13 + 6 + 1 unequal charges on the sphere S² with the long-range repulsion −r

20 classical particles lie on the unit sphere in ℝ³: 13 of kind A with charge q = 1, 6 of kind B with charge q = 2 and 1 of kind C with charge q = 4. A pair at chord distance r has the energy qq′ times −r. Enclose the lowest total energy E₀.

Bounds are rounded outwards (lower ones down, upper ones up). Unless stated otherwise, gaps come from the printed bounds.

With t = x·y = 1 − r²/2, two unit charges have f(t) = −(2 − 2t)^(1/2). The zonal polynomials of S² are P₁ = t, P₂ = (3t² − 1)/2, P₃ = (5t³ − 3t)/2, P₄ = (35t⁴ − 30t² + 3)/8, … By the addition theorem, Σ_ij z_i z_j P_k(t_ij) ≥ 0 for any weights z.

First take z = q. Then any h = Σ c_k P_k ≤ f with c₁, c₂, … ≥ 0 gives E₀ ≥ [841c₀ − 53h(1)]/2, as Σq = 29 and Σq² = 53. That is the Delsarte–Yudin problem for M = 841/53 ≈ 15.868 equal particles. If their low multipoles vanished, a particle's partners would have Σ t^j = M⟨t^j⟩ − 1, with the uniform average ⟨t^j⟩, that is −1, 4.2893, −1, 2.1736, −1, 1.2668, … The best h of degree m touches f at the nodes t of their Gauss or Radau rule, with weights w, and proves 26.5 Σ w f. The table uses the unrounded t and w.
m | t (w) | f(t) | lower bound
1 | −0.067 (14.87) | −1.461 | −575.7
2 | −1 (3.66), 0.237 (11.21) | −2.000, −1.235 | −560.81
3 | −0.617 (7.2), 0.449 (7.67) | −1.799, −1.050 | −556.44
4 | −1 (1.54), −0.376 (7.22), 0.532 (6.11) | −2.000, −1.659, −0.9670 | −555.504
5 | −0.824 (3.47), −0.185 (6.15), 0.573 (5.24) | −1.910, −1.540, −0.9246 | −555.256

A single h touches f at the same t for all pairs, whatever their charges. Instead give pairs of the kinds a and b their own h_ab = c_ab + Σ G_k[a, b] P_k ≤ f. If the matrices G_k are positive semidefinite, each multipole term T_k = ½ Σ_ij q_i q_j G_k[a_i, a_j] P_k(t_ij) is nonnegative, and E is a constant plus Σ_pairs qq′(f − h_ab) + Σ T_k. A certificate of degree 3, checked in interval arithmetic, is
h_AA = −1.34784 + 0.7742 P₁ + 0.1497 P₂ + 0.0483 P₃
h_AB = −1.34841 + 0.7678 P₁ + 0.1431 P₂ + 0.0403 P₃
h_AC = −1.35245 + 0.752 P₁ + 0.1264 P₂ + 0.0268 P₃
h_BB = −1.34965 + 0.7615 P₁ + 0.1369 P₂ + 0.0337 P₃
h_BC = −1.35462 + 0.7458 P₁ + 0.1209 P₂ + 0.0224 P₃
The lone C has no pair of its own, and G_k[C, C] = 0.7305, 0.1068, 0.0149. The G_k pass an exact positivity test, with determinants 2.1×10⁻⁹, 4.1×10⁻¹⁰, 3.4×10⁻¹¹. The constant is qq′c_ab for each pair, less ½q² Σ_k G_k[a, a] for each particle:
E₀ ≥ 78 × (−1.34784) + 156 × (−1.34841) + 52 × (−1.35245) + 60 × (−1.34965) + 48 × (−1.35462) − 6.5 × 0.9722 − 12 × 0.9321 − 8 × 0.8522 = −556.13374.

Semidefinite programs give the best certificates. The middle columns are the dual optimum's nearest shell with at least 0.05 partners, as t (partners), and are uncertified.
degree | A around A | A around B | A around C | B around B | B around C | lower bound | seconds
1 | −0.002 (12) | −0.04 (13) | −0.132 (13) | −0.08 (5) | −0.174 (6) | −575.5 | 0.06
2 | 0.326 (9.47) | 0.273 (10.03) | 0.136 (7.48) | 0.218 (3.3) | 0.074 (5.88) | −560.58 | 0.09
3 | 0.562 (7.14) | 0.491 (5.66) | 0.284 (6.58) | 0.418 (3.13) | 0.214 (3.84) | −556.13 | 0.1
5 | 0.726 (4.54) | 0.618 (4) | 0.37 (1.88) | 0.518 (1.74) | 0.279 (5.39) | −554.748 | 0.2
7 | 0.767 (3.98) | 0.638 (3.09) | 0.426 (0.25) | 0.519 (1.94) | 0.309 (5.79) | −554.6170 | 0.3
12 | 0.765 (4.2) | 0.652 (2.5) | −0.378 (7.24) | 0.539 (2.02) | 0.309 (5.96) | −554.6036 | 0.6
20 | 0.765 (4.18) | 0.653 (2.49) | −0.363 (6.52) | 0.538 (2.02) | 0.309 (5.95) | −554.6030 | 0.9

The best of 800 numerical descents (point group C1) has its nearest pairs in these ranges (up to four in a row).
pairs | t (partners) | energy of all such pairs
A around A | 0.82 to 0.57 (4.15), 0.46 to 0.16 (4), 0.03 to −0.06 (0.62), −0.14 to −0.35 (1.69) | −90.5850
A around B | 0.69 to 0.51 (2.17), 0.36 (0.17), 0.23 to 0.03 (2.17), −0.03 to −0.07 (0.67) | −237.7389
A around C | 0.43 to 0.38 (3), −0.16 to −0.18 (2), −0.32 to −0.36 (3), −0.52 (1) | −82.7682
B around B | 0.56 to 0.5 (2.67), −0.11 (0.33), −0.21 to −0.23 (0.67), −0.32 to −0.37 (0.67) | −77.6258
B around C | 0.32 to 0.28 (4), −0.54 to −0.55 (2) | −65.8586
So −554.6030 ≤ E₀ ≤ −554.5765. Relative to the correlation energy (the 29.24 saved over random positions), the gap is 2.3% with a single h of degree 5, and with matrices 72% at degree 1, 21% at 2, 5.3% at 3, 0.59% at 5, 0.14% at 7, 0.093% at 12 and 0.091% at 20.

From unrounded values, the last gap comes from f − h on AA pairs (16%), T₃ (12%), f − h on AC pairs (12%), f − h on AB pairs (11%) and other terms, each no larger (49% in all). In the degree-20 certificate, the top eigenvectors of G₁, G₂, …, times the charges, weight a C 3.85, 3.13, 1.9, 0.4 times as much as an A, against the charge ratio 4.